Moment hierarchy for a compass–Γ-type model on the kagome lattice with bonds across the hexagons, K = (−1, −1), Γ = 0.5

Spins 1/2 with Pauli matrices σ = (X, Y, Z) sit on the infinite kagome lattice with bonds across the hexagons. Its 2D cell has three sites (A1 to A3), and A2(1,−1) is A2 shifted by (1,−1) cells. Each cell's nine bonds form two symmetry classes:
class 1, K₁ = −1: x-bonds A1–A2, A1–A2(1,−1), A1–A3, A1–A3(0,−1), A2–A3, A2–A3(−1,0) (making a connected net)
class 2, K₂ = −1: y-bonds A1–A1(1,0), A2–A2(0,1), A3–A3(1,−1) (diameters of the hexagons, making chains)
H = Σ K σᵞᵢσᵞⱼ + Γ Σ (σᵅᵢσᵝⱼ + σᵝᵢσᵅⱼ) counts each bond once, with Γ = 0.5. Here γ is the bond's own axis, and α and β are the other two. Bound the ground-state energy per site, e.

Bounds and proved ranges are rounded outwards (lower ends down, upper ends up). Gaps and percentages come from the printed numbers.

Let k₁, k₂ be the means of ⟨σᵞσᵞ⟩ over each class and g₁, g₂ those of ⟨σᵅσᵝ + σᵝσᵅ⟩ over each class. Then e = −2k₁ − k₂ + g₁ + 0.5 g₂. Squares give a first bound. Products are symmetrized, so that anticommuting strings cancel, and a string outside H is bounded by ±1.
Call A1 site 0 and A2, A3, A3(0,−1), A2(1,−1), A1(1,0), A1(−1,0) sites 1 to 6, with T₁ = X₀X₁+X₀X₂+X₀X₃+X₀X₄, T₂ = Y₀Y₅+Y₀Y₆, T₃ = Y₀Z₁+Y₀Z₂+Y₀Z₃+Y₀Z₄+Z₀Y₁+Z₀Y₂+Z₀Y₃+Z₀Y₄ and T₄ = X₀Z₅+X₀Z₆+Z₀X₅+Z₀X₆. For V = −7.65 + T₁ + 0.93 T₂ − 0.52 T₃ − 0.51 T₄,
  0 ≤ V² = 58.5225 − 15.3 T₁ − 14.229 T₂ + 7.956 T₃ + 7.803 T₄ + T₁² + 1.86 T₁T₂ − 1.04 T₁T₃ − 1.02 T₁T₄ + 0.8649 T₂² − 0.9672 T₂T₃ − 0.9486 T₂T₄ + 0.2704 T₃² + 0.5304 T₃T₄ + 0.2601 T₄².
On average T₁ = 4k₁, T₂ = 2k₂, T₃ = 4g₁, T₄ = 2g₂, T₁² ≤ 12 + 4k₁, T₁T₂ = 0, T₁T₃ = 4g₁, T₁T₄ ≥ −8, T₂² ≤ 4, T₂T₃ ≥ −8, T₂T₄ = 2g₂, T₃² ≤ 32 + 8k₁, T₃T₄ ≤ 8 and T₄² ≤ 8 + 4k₂, so −55.0368 k₁ − 27.4176 k₂ + 27.664 g₁ + 13.7088 g₂ ≥ −104.8565.
Multiplying by 0.03615 gives e ≥ −3.79057 + R, with the remainder R = −0.01042 k₁ − 0.00886 k₂ − 0.00006 g₁ + 0.00443 g₂ (rounded away from zero). Since k₁ ≤ 1, k₂ ≤ 1, g₁ ≤ 2 and g₂ ≥ −2, R ≥ −0.02826. So e ≥ −3.8189.

Any state bounds e from above. These repeat a unit along the given cell vectors, perhaps with commuting or disjoint gates on top, so that interval arithmetic can evaluate them on the infinite lattice.
optimized unit | repeated by | e ≤
three unentangled spins | (1,0) (0,1) | −2.1861
three spins with 9 commuting gates exp(−iθSᶻSᶻ), one a bond, in local axes | (1,0) (0,1) | −2.4079
one 15-site cluster | (2,−3) (1,1) | −2.3655
one 12-site cluster joined by three 4-site gates | (2,−2) (1,1) | −2.4378

The matrix ⟨P†Q⟩ over any list of operators is positive semidefinite in every state. A ground state averaged over symmetries keeps its energy, so entries can be equated under translations and 12 point operations, and many vanish or coincide by spin symmetries and time reversal. Optimizing over the remaining entries, or moments, is a semidefinite program, whose dual certificate is verified in interval arithmetic. The list is centred on A1, with 1 included, and reach is the sum of an operator's sites' distances from the centre, in bonds. For example, with A1, A2, A1(1,0), A3 as sites 0 to 3, the matrix's real part includes
P \ Q | X₀ | X₁ | X₃ | iZ₀Z₁ | iZ₀Z₃
X₀ | 1 | k₁ | k₁ | (1/2)g₁ | (1/2)g₁
X₁ | k₁ | 1 | k₁ | (1/2)g₁ | 0
X₃ | k₁ | k₁ | 1 | 0 | (1/2)g₁
iZ₀Z₁ | (1/2)g₁ | (1/2)g₁ | 0 | 1 | ⟨Z₁Z₃⟩
iZ₀Z₃ | (1/2)g₁ | 0 | (1/2)g₁ | ⟨Z₁Z₃⟩ | 1

rung | operators added (how many) | moments | e ≥ | relative gap to −2.4378 | uncertified k₁, k₂, g₁, g₂ | seconds
1 | X, Y, Z to reach 1 (21); H's own bond strings to reach 1 (18) | 39 | −2.8160 | 16% | 0.61, 0.47, −0.72, −0.79 | <0.1
2 | X, Y, Z to reach 2 (75); H's own bond strings to reach 3 (102) | 583 | −2.7432 | 13% | 0.59, 0.43, −0.72, −0.82 | 0.5
3 | other Pauli strings on bonds to reach 2 (48) | 1292 | −2.5509 | 4.6% | 0.63, 0.32, −0.60, −0.75 | 2
4 | X, Y, Z to reach 4 (297); H's own bond strings to reach 4 (150) | 2125 | −2.5197 | 3.4% | 0.64, 0.29, −0.57, −0.74 | 15

Starting from rung 3's −2.5509, each group of operators is either dropped or extended by one shell, and the extensions' gains were used to choose rung 4:
operators | e ≥ if dropped | next reach (how many) | moments | e ≥ if extended
X, Y, Z | −2.6916 | 3 (159) | 1481 | −2.5282
H's own bond strings | −2.5559 | 4 (150) | 1657 | −2.5507
other Pauli strings on bonds | −2.7432 | not run | – | –
Dropping other Pauli strings on bonds costs most, 0.1923 or 170% of that rung's gap. Of the extensions that were run, that of X, Y, Z gains most, 0.0227 or 20% of that rung's gap.

Rung 4 raises the −3.8189 worked out above to −2.5197, with a separate certificate that isn't printed. So −2.5197 ≤ e ≤ −2.4378, which is 0.2517 to 0.3336 below the unentangled state's −2.1861. Diagonalizing 15 sites with periods (2,−3) (1,1) gives an uncertified −2.4803. Minimizing and maximizing a mean under rung 3 and e ≤ −2.4378 bounds it too.
symmetry-averaged mean | rung 4, uncertified | best trial state | proved range
k₁ | 0.645 | 0.675 | 0.353 to 0.881
k₂ | 0.292 | 0.235 | 0.079 to 0.569
g₁ | −0.566 | −0.493 | not run
g₂ | −0.745 | −0.721 | −1.071 to −0.270

At other values of Γ, rung 3 and a state with commuting gates, its repeating unit and angles chosen afresh for each row, give these bounds, beside the rung's uncertified means:
Γ | e ≥ | e ≤ | relative gap | k₁ | k₂ | g₁ | g₂
−0.1 | −2.0942 | −2.0727 | 1.0% | 0.95 | 0.17 | 0.09 | 0.14
0.1 | −2.0942 | −2.0727 | 1.0% | 0.95 | 0.17 | −0.09 | −0.14
0.3 | −2.2349 | −2.1693 | 3.0% | 0.84 | 0.21 | −0.33 | −0.48
0.7 | −2.9789 | −2.7832 | 7.0% | 0.50 | 0.38 | −0.73 | −0.82
0.9 | −3.4479 | −3.2173 | 7.2% | 0.44 | 0.41 | −0.79 | −0.82
1.3 | −4.4298 | −4.1411 | 7.0% | 0.38 | 0.43 | −0.84 | −0.81